The best order of 7 unequal line charges in a linear harmonic trap

7 classical particles move on the x axis: 1 of kind A (charge q = 2, trap energy x²), 3 of kind B (charge q = 3, trap energy 1.5x²), 1 of kind C (charge q = 6, trap energy 3x²) and 2 of kind D (charge q = 9, trap energy 4.5x²). A pair at distance r adds −qq′ ln r. Find the order in the ground state, and enclose its energy E₀.

Bounds, including the cost of other orders, are rounded outwards (lower ones down, upper ones up), and the closest rival's energy down and its slack up. Percentages come from the printed bounds.

Clusters first. Write each trap energy as kx²/2. The k total 35, so Lagrange's identity bounds the trap energy below by Σ_pairs kk′r²/70, and each pair can be minimized alone.
pair | number | energy | best r | minimum
AB | 3 | (3/35)r² − 6 ln r | 5.916 | −7.6660
AC | 1 | (6/35)r² − 12 ln r | 5.916 | −15.3321
AD | 2 | (9/35)r² − 18 ln r | 5.916 | −22.9981
BB | 3 | (9/70)r² − 9 ln r | 5.916 | −11.4991
BC | 3 | (9/35)r² − 18 ln r | 5.916 | −22.9981
BD | 6 | (27/70)r² − 27 ln r | 5.916 | −34.4972
CD | 2 | (27/35)r² − 54 ln r | 5.916 | −68.9944
DD | 1 | (81/70)r² − 81 ln r | 5.916 | −103.4916
So E₀ ≥ −636.29. The sum of a triple's three such pair energies has the minimum (certified as below) ABB −24.532 (×3), ACB −42.898 (×3), ADB −61.648 (×6), ADC −101.231 (×2), ADD −141.361 (×1), BBB −31.378 (×1), BCB −53.159 (×3), BDB −75.497 (×6), BDC −117.782 (×6), BDD −160.835 (×3), CDD −220.792 (×1). Each pair lies in 5 triples, and dividing the total by 5 gives E₀ ≥ −593.97. The 35 clusters of 4, divided by 10, give −562.79. The 21 clusters of 5, divided by 10, give −539.56.

In a fixed order each pair energy is convex in x′ − x, so it lies above its tangent at trial positions, a constant force qq′/r. The particles then decouple. With G the net force on one from the others, minimizing kx²/2 − Gx gives E ≥ E_trial − Σ (kx − G)²/(2k) for that whole order. Take ABCDDBB at −6.78, −5.33, −3.39, −0.67, 2.46, 4.81, 6.42. For each later particle, a row gives the distance, the pair energy and the force on that particle.
A₁ | 1.45, −2.2294, 4.138 | 3.39, −14.65, 3.54 | 6.11, −32.5787, 2.946 | 9.24, −40.0238, 1.948 | 11.59, −14.7009, 0.518 | 13.2, −15.4813, 0.455
B₂ | 1.94, −11.9284, 9.278 | 4.66, −41.5534, 5.794 | 7.79, −55.4267, 3.466 | 10.14, −20.8484, 0.888 | 11.75, −22.1747, 0.766
C₃ | 2.72, −54.0341, 19.853 | 5.85, −95.3878, 9.231 | 8.2, −37.8744, 2.195 | 9.81, −41.1012, 1.835
D₄ | 3.13, −92.4237, 25.879 | 5.48, −45.9298, 4.927 | 7.09, −52.8845, 3.808
D₅ | 2.35, −23.0692, 11.489 | 3.96, −37.1586, 6.818
B₆ | 1.61, −4.2861, 5.59
particle | G | kx | slack
A₁ | −13.545 | −13.56 | 5.6×10⁻⁵
B₂ | −16.054 | −15.99 | 0.00068
C₃ | −20.296 | −20.34 | 0.00016
D₄ | −6.021 | −6.03 | 4.5×10⁻⁶
D₅ | 22.217 | 22.14 | 0.00033
B₆ | 14.427 | 14.43 | 1.5×10⁻⁶
B₇ | 19.272 | 19.26 | 2.4×10⁻⁵
The rows' pair energies sum to −119.6641 − 151.9316 − 228.3975 − 191.238 − 60.2278 − 4.2861, and the trap adds 248.8391. The minimum for ABCDDBB is therefore in [−506.9073, −506.9060].

trial for ABCDDBB | lower | upper | gap/(Σ_pairs qq′)
equal spacing 2.2 from −7, matched to the equilibrium | −550 | −489 | 12%
equilibrium rounded to 0.1 | −507.10 | −506.84 | 0.052%
equilibrium rounded to 0.01 | −506.9073 | −506.9060 | 0.00026%
equilibrium rounded to 0.001 | −506.906418 | −506.906375 | 8.6×10⁻⁶%
Here Σ_pairs qq′ = 498. Measured from the final upper bound, the cluster bounds leave 26%, 17%, 11% and 6.6%.

The closest rival, ABBDDCB, taken at −6.8, −5.37, −3.94, −1.71, 1.4, 4.21, 6.38, has the unbalanced forces 0.03, 0.002, −0.033, −0.093, 0.046, −0.039, 0.007, so it can't go below its energy less its slack, −506.745 − 0.002 = −506.747. Certifying all 210 orders (up to reflection) at their equilibria, in interval arithmetic, took 0.4 s. The table has the lowest 14 and the highest two.
rank | order | spacings | E, at least
1 | ABCDDBB | 1.44, 1.95, 2.72, 3.13, 2.35, 1.61 | −506.906386
2 | ABBDDCB | 1.43, 1.43, 2.23, 3.11, 2.81, 2.17 | −506.745
3 | ABDDCBB | 1.47, 2.42, 3.15, 2.69, 1.89, 1.58 | −506.737
4 | BACDDBB | 1.37, 1.71, 2.72, 3.13, 2.35, 1.61 | −506.688
5 | BADDCBB | 1.40, 2.17, 3.15, 2.69, 1.89, 1.58 | −506.543
6 | BABDDCB | 1.34, 1.21, 2.22, 3.11, 2.81, 2.17 | −506.497
7 | BBADDCB | 1.56, 1.20, 2.00, 3.11, 2.81, 2.17 | −506.455
8 | ACDDBBB | 2.05, 2.86, 3.11, 2.19, 1.38, 1.56 | −506.447
9 | ABDCDBB | 1.47, 2.41, 2.69, 2.67, 2.34, 1.61 | −506.438
10 | ACBDDBB | 2.02, 1.86, 2.17, 3.12, 2.35, 1.61 | −506.373
11 | ABDDBCB | 1.47, 2.42, 3.14, 2.15, 1.82, 2.14 | −506.322
12 | BBDDACB | 1.61, 2.35, 3.12, 1.97, 1.64, 2.14 | −506.319
13 | BADCDBB | 1.40, 2.16, 2.68, 2.67, 2.34, 1.61 | −506.243
14 | BBDADCB | 1.61, 2.33, 1.97, 1.95, 2.79, 2.17 | −506.210
209 | DBABBCD | 2.23, 1.04, 0.99, 1.16, 1.65, 2.82 | −497.45
210 | DBBABCD | 2.24, 1.21, 0.99, 0.99, 1.64, 2.82 | −497.43
The first equilibrium's energy is at most −506.906385. So −506.906386 ≤ E₀ ≤ −506.906385, and the ground state is ABCDDBB. Any inequivalent order costs at least 0.16 more, about 0.032% of Σ_pairs qq′.